Checking a proposed bound for the transverse-field Ising model on a graph of five sites and six bonds

Each site has a spin ½ with Pauli matrices X, Y, Z, and a string is a product of these. A bound on the lowest eigenvalue E₀ is claimed by adding the numbered lines. Is the proof sound, and is the claim true?
  (a) H = −Z₁Z₂ + 3Z₁Z₃ + 3Z₂Z₃ − Z₂Z₄ + 3Z₃Z₄ − 2Z₃Z₅ − 3X₁ − 2X₂ − 5X₃ − 3X₄ − 3X₅
    (1) 3Z₂Z₃ − Z₂Z₄ + 3Z₃Z₄ ≥ −5, as the strings commute, and their product keeps the three terms from all being negative
    (2) −3X₁ − Z₁Z₂ ≥ −√10, as these anticommute
    (3) −2X₂ ≥ −2
    (4) −5X₃ + 3Z₁Z₃ ≥ −√34, as these anticommute
    (5) −3X₄ ≥ −3
    (6) −3X₅ − 2Z₃Z₅ ≥ −√13, as these anticommute
    Claim: E₀ ≥ −10 − √10 − √13 − √34
  (b) H = −3Z₁Z₂ + Z₁Z₃ + Z₂Z₃ − 3Z₂Z₄ + Z₃Z₄ − Z₃Z₅ − 2X₁ − X₂ − 2X₃ − 2X₄ − 3X₅
    (1) Z₂Z₃ − 3Z₂Z₄ + Z₃Z₄ ≥ −3, as one term is frustrated
    (2) −2X₁ − 3Z₁Z₂ ≥ −√13, as these anticommute
    (3) −X₂ ≥ −1
    (4) −2X₃ + Z₁Z₃ ≥ −√5, as these anticommute
    (5) −2X₄ ≥ −2
    (6) −3X₅ − Z₃Z₅ ≥ −√10, as these anticommute
    Claim: E₀ ≥ −6 − √5 − √10 − √13

Proved bounds are rounded outwards (lower ones down, upper ones up). Percentages come from the rounded numbers as printed.

(a) Line by line:
(1) (Z₂Z₃)(−Z₂Z₄) = −Z₃Z₄, so when the first two terms are negative the third is negative too. The least value is −7, not −5.
(2) (−3X₁ − Z₁Z₂)² = 10, so the minimum is −√10.
(3) (−2X₂)² = 4, so the minimum is −2.
(4) (−5X₃ + 3Z₁Z₃)² = 34, so the minimum is −√34.
(5) (−3X₄)² = 9, so the minimum is −3.
(6) (−3X₅ − 2Z₃Z₅)² = 13, so the minimum is −√13.
The left sides add up to H. With line (1) corrected, the argument proves only E₀ ≥ −7 − √10 − 2 − √34 − 3 − √13 = −12 − √10 − √13 − √34 ≥ −24.5988, against the claimed −10 − √10 − √13 − √34 ≈ −22.5988.

For an upper bound, take these blocks side by side (unnormalized, with Z = 1 on ↑):
  2|↑↑↑⟩ + |↑↑↓⟩ + 7|↑↓↑⟩ + 3|↑↓↓⟩ + |↓↑↑⟩ + |↓↑↓⟩ + 3|↓↓↑⟩ + |↓↓↓⟩ on sites 1, 3 and 4, with ⟨X₁⟩ = ⟨X₄⟩ = 18/25, ⟨Z₁⟩ = ⟨Z₄⟩ = 17/25, ⟨X₃⟩ = 14/25, ⟨Z₃⟩ = −61/75, ⟨Z₁Z₃⟩ = ⟨Z₃Z₄⟩ = −3/5
  4|↑⟩ + |↓⟩ on site 2, with ⟨X₂⟩ = 8/17, ⟨Z₂⟩ = 15/17
  2|↑⟩ + 3|↓⟩ on site 5, with ⟨X₅⟩ = 12/13, ⟨Z₅⟩ = −5/13
A term's mean is the product of its parts' means in the blocks. This gives ⟨H⟩ = −(17/25)·(15/17) + 3·(−3/5) + 3·(15/17)·(−61/75) − (15/17)·(17/25) + 3·(−3/5) − 2·(−61/75)·(−5/13) − 3·(18/25) − 2·(8/17) − 5·(14/25) − 3·(18/25) − 3·(12/13) ≤ −18.4089. That does not contradict the claim.

On any set of mutually anticommuting strings P, Σ⟨P⟩² ≤ 1, because the operator Σ⟨P⟩P has the mean Σ⟨P⟩² and squares to that same number. These inequalities can be added with weights. The weighted sets
  3 × {Z₁Z₂, X₁}
  5 × {Z₁Z₃, X₁}
  4 × {Z₁Z₃, X₃}
  5 × {Z₂Z₃, X₂}
  4 × {Z₂Z₃, X₃}
  3 × {Z₂Z₄, X₄}
  4 × {Z₃Z₄, X₃}
  5 × {Z₃Z₄, X₄}
  7 × {Z₃Z₅, X₅}
add up to 3⟨Z₁Z₂⟩² + 9⟨Z₁Z₃⟩² + 9⟨Z₂Z₃⟩² + 3⟨Z₂Z₄⟩² + 9⟨Z₃Z₄⟩² + 7⟨Z₃Z₅⟩² + 8⟨X₁⟩² + 5⟨X₂⟩² + 12⟨X₃⟩² + 8⟨X₄⟩² + 7⟨X₅⟩² ≤ 40. By Cauchy–Schwarz, with each squared coupling divided by its coefficient in that sum,
  ⟨H⟩² ≤ 40·(1/3 + 9/9 + 9/9 + 1/3 + 9/9 + 4/7 + 9/8 + 4/5 + 25/12 + 9/8 + 9/7) = 2984/7,
so E₀ ≥ −20.6467. The claim is true, though its proof was not sound.

Hence −20.6467 ≤ E₀ ≤ −18.4089, a gap of 12% of the trial energy's depth below the spectrum's mean (at 0). Numerically (uncertified) E₀ ≈ −19.1646, so the lower bound has 66% of the slack.

(b) Line by line:
(1) (Z₂Z₃)(−Z₂Z₄) = −Z₃Z₄, so when the first two terms are negative the third is negative too. The least value is −5, not −3.
(2) (−2X₁ − 3Z₁Z₂)² = 13, so the minimum is −√13.
(3) (−X₂)² = 1, so the minimum is −1.
(4) (−2X₃ + Z₁Z₃)² = 5, so the minimum is −√5.
(5) (−2X₄)² = 4, so the minimum is −2.
(6) (−3X₅ − Z₃Z₅)² = 10, so the minimum is −√10.
The left sides add up to H. With line (1) corrected, the argument proves only E₀ ≥ −5 − √13 − 1 − √5 − 2 − √10 = −8 − √5 − √10 − √13 ≥ −17.0039, against the claimed −6 − √5 − √10 − √13 ≈ −15.0039.

For an upper bound, take these blocks side by side:
  4|↑↑⟩ + |↓↑⟩ on sites 1 and 2, with ⟨X₁⟩ = 8/17, ⟨Z₁⟩ = ⟨Z₁Z₂⟩ = 15/17, ⟨X₂⟩ = 0, ⟨Z₂⟩ = 1
  |↑↑⟩ + |↑↓⟩ + 3|↓↑⟩ + 4|↓↓⟩ on sites 3 and 5, with ⟨X₃⟩ = 14/27, ⟨Z₃⟩ = −23/27, ⟨X₅⟩ = 26/27, ⟨Z₃Z₅⟩ = 7/27
  4|↑⟩ + |↓⟩ on site 4, with ⟨X₄⟩ = 8/17, ⟨Z₄⟩ = 15/17
This gives ⟨H⟩ = −3·(15/17) + (15/17)·(−23/27) − 23/27 − 3·(15/17) + (−23/27)·(15/17) − 7/27 − 2·(8/17) − 2·(14/27) − 2·(8/17) − 3·(26/27) = −6296/459 ≤ −13.7167. That does not contradict the claim.

The weighted sets
  5 × {Z₁Z₂, X₁}
  1 × {Z₁Z₂, X₂}
  2 × {Z₁Z₃, X₃}
  1 × {Z₂Z₃, X₂}
  1 × {Z₂Z₃, X₃}
  1 × {Z₂Z₄, X₂}
  5 × {Z₂Z₄, X₄}
  2 × {Z₃Z₄, X₃}
  5 × {Z₃Z₅, X₅}
add up to 6⟨Z₁Z₂⟩² + 2⟨Z₁Z₃⟩² + 2⟨Z₂Z₃⟩² + 6⟨Z₂Z₄⟩² + 2⟨Z₃Z₄⟩² + 5⟨Z₃Z₅⟩² + 5⟨X₁⟩² + 3⟨X₂⟩² + 5⟨X₃⟩² + 5⟨X₄⟩² + 5⟨X₅⟩² ≤ 23. By Cauchy–Schwarz,
  ⟨H⟩² ≤ 23·(9/6 + 1/2 + 1/2 + 9/6 + 1/2 + 1/5 + 4/5 + 1/3 + 4/5 + 4/5 + 9/5) = 6371/30,
so E₀ ≥ −14.5729. The claim is true, though its proof was not sound.

Hence −14.5729 ≤ E₀ ≤ −13.7167, a gap of 6.2% of the trial energy's depth below the spectrum's mean (at 0). Numerically E₀ ≈ −13.9773, so the lower bound has 70% of the slack.